Closed-form bounds for a C₁₆H₁₂ non-Kekulé diradical with three hexagons in the Hubbard model

The molecule is C₁₆H₁₂, with the SMILES [CH2]c1cccc2c1c([CH2])cc1ccccc12. Its 16 carbons, numbered in that order, have one π orbital each, and the 18 bonds are 1–2–…–9, 10–11–…–16, 2–7, 6–16, 8–10 and 11–16. The Hamiltonian is H = −t Σ hᵢⱼ + U Σ nᵢ↑nᵢ↓, where hᵢⱼ = Σσ (c†ᵢσ cⱼσ + h.c.) hops along a bond. Here t = 1 and U = 4, so energies are in units of t.

We bracket E₀, the lowest energy of this finite lattice model with 16 π electrons, from the bond graph and its spectrum. Working figures are rounded, while bounds come from interval arithmetic.

Bounds are rounded outwards (lower ones down, upper ones up), and working figures to the nearest. Gaps and percentages come from the printed bounds.

The graph is bipartite, with the nine atoms 1, 3, 5, 7, 9, 10, 12, 14 and 16 on one sublattice and seven on the other, so by Lieb's theorem the ground state has spin 1. Its adjacency matrix A has two zero eigenvalues, and the others are ±x, where y = x² solves y⁷ − 18y⁶ + 127y⁵ − 455y⁴ + 893y³ − 958y² + 518y − 108 = 0. So x = 2.48869, 2.02066, 1.66725, 1.41421, 1.17968, 1 and 0.74297. Dropping the repulsion gives E₀ ≥ −2Σx ≥ −21.027.

Langer and Mattis's bound splits H − 16 by spin, into two copies of Tσ + Σsᵢ(nᵢσ − ½), where Tσ is one spin's hopping and sᵢ = 2nᵢ,−σ − 1 = ±1 is conserved. With s the diagonal matrix of those signs, each is at least −½tr√(A² + 1 − (As + sA)). Changing sign on one sublattice reverses only the last term, so by concavity it can be dropped:
E₀ ≥ 16 − tr√(A² + 1) ≈ 16 − 2(2.6821 + 2.2546 + 1.9442 + 1.7320 + 1.5465 + 1.4142 + 1.2458) − 2×1 = −11.6388, and the certified bound is E₀ ≥ −11.639.

Counting closed walks avoids the eigenvalues. From tr A² = 36, Jensen's inequality gives E₀ ≥ 16 − 16√(9/4 + 1) ≥ −12.845. The graph has 18 bonds, 26 two-bond paths, 37 three-bond paths, six three-armed stars and three 6-cycles, so tr A⁴ = 2×18 + 4×26 = 140 and tr A⁶ = 2×18 + 12×26 + 6×37 + 12×6 + 12×3 = 678. The Gauss rule with these moments of y = x² has nodes at the roots of 118y² − 726y + 601, 0.9858 and 5.1668, with weights 11.1620 and 4.8380. It can only overestimate √(y + 1), whose fourth derivative is negative, so E₀ ≥ −11.744, which recovers 91% of the 1.206 that Jensen lost.

For upper bounds, let the two spins fill the negative levels of −A with opposite staggered potentials ±Δ. At Δ = 1.5, with ω = √(x² + Δ²), each eigenvalue ±x contributes −x²/ω to the hopping energy and Δ/ω to the total staggered moment.

x | eigenvalues | ω | x²/ω | Δ/ω
2.48869 | 2 | 2.9058 | 2.1315 | 0.5162
2.02066 | 2 | 2.5166 | 1.6225 | 0.5960
1.66725 | 2 | 2.2427 | 1.2395 | 0.6688
1.41421 | 2 | 2.0616 | 0.9701 | 0.7276
1.17968 | 2 | 1.9083 | 0.7293 | 0.7860
1.00000 | 2 | 1.8028 | 0.5547 | 0.8320
0.74297 | 2 | 1.6739 | 0.3298 | 0.8961
0.00000 | 2 | 1.5000 | 0.0000 | 1.0000

The hopping energy is −15.1548, and the moment per atom is m = 0.75284. Each atom's double occupancy is (1 − mᵢ²)/4, and uneven moments only lower the total, so this spin-density wave's repulsion is at most 16(1 − m²) ≈ 6.9317, and E₀ ≤ −8.223. A self-consistent unrestricted determinant reaches −8.284, with |n↑ − n↓| = 0.88 (1, 9), 0.78 (10), 0.77 (3, 5, 12), 0.76 (4, 13, 14, 15), 0.69 (7), 0.68 (6, 16) and 0.67 (2, 8, 11) on the atoms in brackets.

A product of singlets puts the six-electron ground state on the hexagons {2, 3, 4, 5, 6, 7} and {11, 12, 13, 14, 15, 16} (at most −3.6687 each) and the two-electron one on 8–9 (2 − √8 = −0.8284), and leaves one electron on each of atoms 1 and 10. The other five bonds average to zero, so E₀ ≤ −8.165.

With the unrestricted determinant, −11.639 ≤ E₀ ≤ −8.284, a gap of 40% of that state's binding energy from separate atoms. Redoing the closed-form constructions at other U gives:

U | E₀ ≥ | ≤ spin-density wave | ≤ product of singlets | gap to the best of these
0.5 | −19.361 | −19.063 | −16.315 | 1.6%
1 | −17.860 | −17.121 | −14.763 | 4.3%
2 | −15.311 | −13.386 | −12.054 | 14%
8 | −7.562 | −4.390 | −4.568 | 66%
16 | −4.261 | −2.235 | −2.366 | 80%